Sharing out the kinetic energy in LiHe₂H₆¹²⁺ as a centred hexagonal bipyramid

Nucleus 1 (charge 3) is at (0,0,0); nuclei 2–7 (charge 1) are at height z = 0, 1 from the z axis, at azimuths 0°, 60°, …, 300°; nucleus 8 (charge 2) is at (0,0,1.2); nucleus 9 (charge 2) is at (0,0,−1.2). They are held fixed. An electron in ℝ³, at distances r₁, …, r₉ from them, has H = −½Δ − 3/r₁ − 1/r₂ − … − 1/r₇ − 2/r₈ − 2/r₉ in atomic units. How well do fragments of fewer than 9 nuclei bound its ground energy E from below?

Bounds are rounded outwards (lower ones down, upper ones up). Gaps, and the percentages of them closed, come from the printed bounds.

The point group D₆h makes the sites within {2–7} and {8,9} equivalent. The distances are
site | to 1 | to 2–7 | to 8,9
1 | – | 1 (×6) | 1.2 (×2)
2 | 1 | 1 (×2), 1.73 (×2), 2 | 1.56 (×2)
8 | 1.2 | 1.56 (×6) | 2.4

If H is an average of Hamiltonians with charges on fewer sites, E is at least the average of their ground energies, since H's ground state is a trial state for each of these fragments. If each fragment's weight is shared among its images under D₆h, it's enough to match the total charges 3 on {1}, 6 on {2–7} and 4 on {8,9}. Single atoms do best with charge 13 each and the weights 3/13, 6/13 and 4/13, which gives E ≥ −84.5. For more sites, a search with linear programs picks weights, and charges in steps of 1. Beyond pairs it skips some sets of sites, favouring the most spread out. Pairs are certified in spheroidal coordinates, larger fragments by Birman–Schwinger.

With nearest-neighbour pairs:
−½Δ − 5/r₁ − 7/r₈ (sites 1.2 apart) ≥ −28.68, weight 3/7
−½Δ − 6/r₁ − 7/r₈ ≥ −29.52, weight 1/7
−½Δ − 7/r₂ − 7/r₃ (sites 1 apart) ≥ −31.78, weight 3/7
The charges add up: (3/7)(5) + (1/7)(6) = 3 on {1}; (3/7)(14) = 6 on {2–7}; (3/7)(7) + (1/7)(7) = 4 on {8,9}. So E ≥ −(3/7)(28.68) − (1/7)(29.52) − (3/7)(31.78) ≥ −30.13.

With all pairs:
−½Δ − 7/r₁ − 7/r₈ (sites 1.2 apart) ≥ −30.43, weight 3/7
−½Δ − 6/r₂ − 6/r₅ (sites 2 apart) ≥ −21.01, weight 5/12
−½Δ − 7/r₂ − 7/r₅ ≥ −28.01, weight 1/14
−½Δ − 6/r₈ − 6/r₉ (sites 2.4 apart) ≥ −20.51, weight 1/12
The charges add up: (3/7)(7) = 3 on {1}; (5/12)(12) + (1/14)(14) = 6 on {2–7}; (3/7)(7) + (1/12)(12) = 4 on {8,9}. So E ≥ −(3/7)(30.43) − (5/12)(21.01) − (1/14)(28.01) − (1/12)(20.51) ≥ −25.51.

With triples:
−½Δ − 5/r₁ − 5/r₂ − 5/r₅ (sites 1, 1, 2 apart) ≥ −22.70, weight 1/5
−½Δ − 4/r₁ − 4/r₈ − 4/r₉ (sites 1.2, 1.2, 2.4 apart) ≥ −14.82, weight 1/3
−½Δ − 5/r₁ − 5/r₈ − 5/r₉ ≥ −20.95, weight 2/15
−½Δ − 4/r₂ − 4/r₄ − 4/r₆ (sites 1.73, 1.73, 1.73 apart) ≥ −12.91, weight 1/3
The charges add up: (1/5)(5) + (1/3)(4) + (2/15)(5) = 3 on {1}; (1/5)(10) + (1/3)(12) = 6 on {2–7}; (1/3)(8) + (2/15)(10) = 4 on {8,9}. So E ≥ −(1/5)(22.70) − (1/3)(14.82) − (2/15)(20.95) − (1/3)(12.91) ≥ −16.58.

With quadruples:
−½Δ − 3/r₁ − 3/r₂ − 3/r₅ − 3/r₈ (sites 1, 1, 1.2, 2, 1.56, 1.56 apart) ≥ −13.31, weight 4/9
−½Δ − 3/r₁ − 4/r₂ − 4/r₅ − 4/r₈ ≥ −16.82, weight 1/3
−½Δ − 3/r₁ − 3/r₂ − 3/r₈ − 3/r₉ (sites 1, 1.2, 1.2, 1.56, 1.56, 2.4 apart) ≥ −12.94, weight 2/9
The charges add up: (4/9)(3) + (1/3)(3) + (2/9)(3) = 3 on {1}; (4/9)(6) + (1/3)(8) + (2/9)(3) = 6 on {2–7}; (4/9)(3) + (1/3)(4) + (2/9)(6) = 4 on {8,9}. So E ≥ −(4/9)(13.31) − (1/3)(16.82) − (2/9)(12.94) ≥ −14.40.

All 9 nuclei together, with 19 Sturmian shells each, give −13.806 ≤ E ≤ −13.786 in 2.4 s. Gaps are measured from −13.786.
fragments | site sets tried | lower | gap/(−E) | previous gap closed | added time
atoms | 3 | −84.5 | 513% | – | –
nearest-neighbour pairs | 3 | −30.13 | 119% | 77% | 0.6 s
all pairs | 7 | −25.51 | 85% | 28% | 0.6 s
triples | 7 | −16.58 | 20% | 76% | 8.2 s
quadruples | 7 | −14.40 | 4.5% | 78% | 14 s

By weight, the chosen pairs are 1.69 apart, against 1.44 over all 36 pairs. Searching again without one pair and its equivalents takes −25.51 to −25.96 for {1,8}, −25.75 for {2,5} and −25.70 for {8,9}. The pair bound lets each fragment choose its own state, with these uncertified moments:
state | ⟨−½Δ⟩ | ⟨1/r⟩ at 1 | ⟨1/r⟩ at 2–7 | ⟨1/r⟩ at 8,9
{1,8}, charges 7, 7 | 24.0 | 3.89 | – | 3.89
{2,5}, charges 6, 6 | 18.0 | – | 3.25 | –
{2,5}, charges 7, 7 | 24.5 | – | 3.75 | –
{8,9}, charges 6, 6 | 18.0 | – | – | 3.21
all 9 | 4.7 | 3.06 | 0.997 | 0.837
On average they pay 21.0 of kinetic energy for 46.5 of attraction, where the real state pays 4.7 for 18.5.

The nuclei repel by at least 55.99, so the −30.13 from nearest-neighbour pairs, unlike the atoms' bound, puts this geometry above −4.5, the energy of Li²⁺ and 8 distant bare nuclei.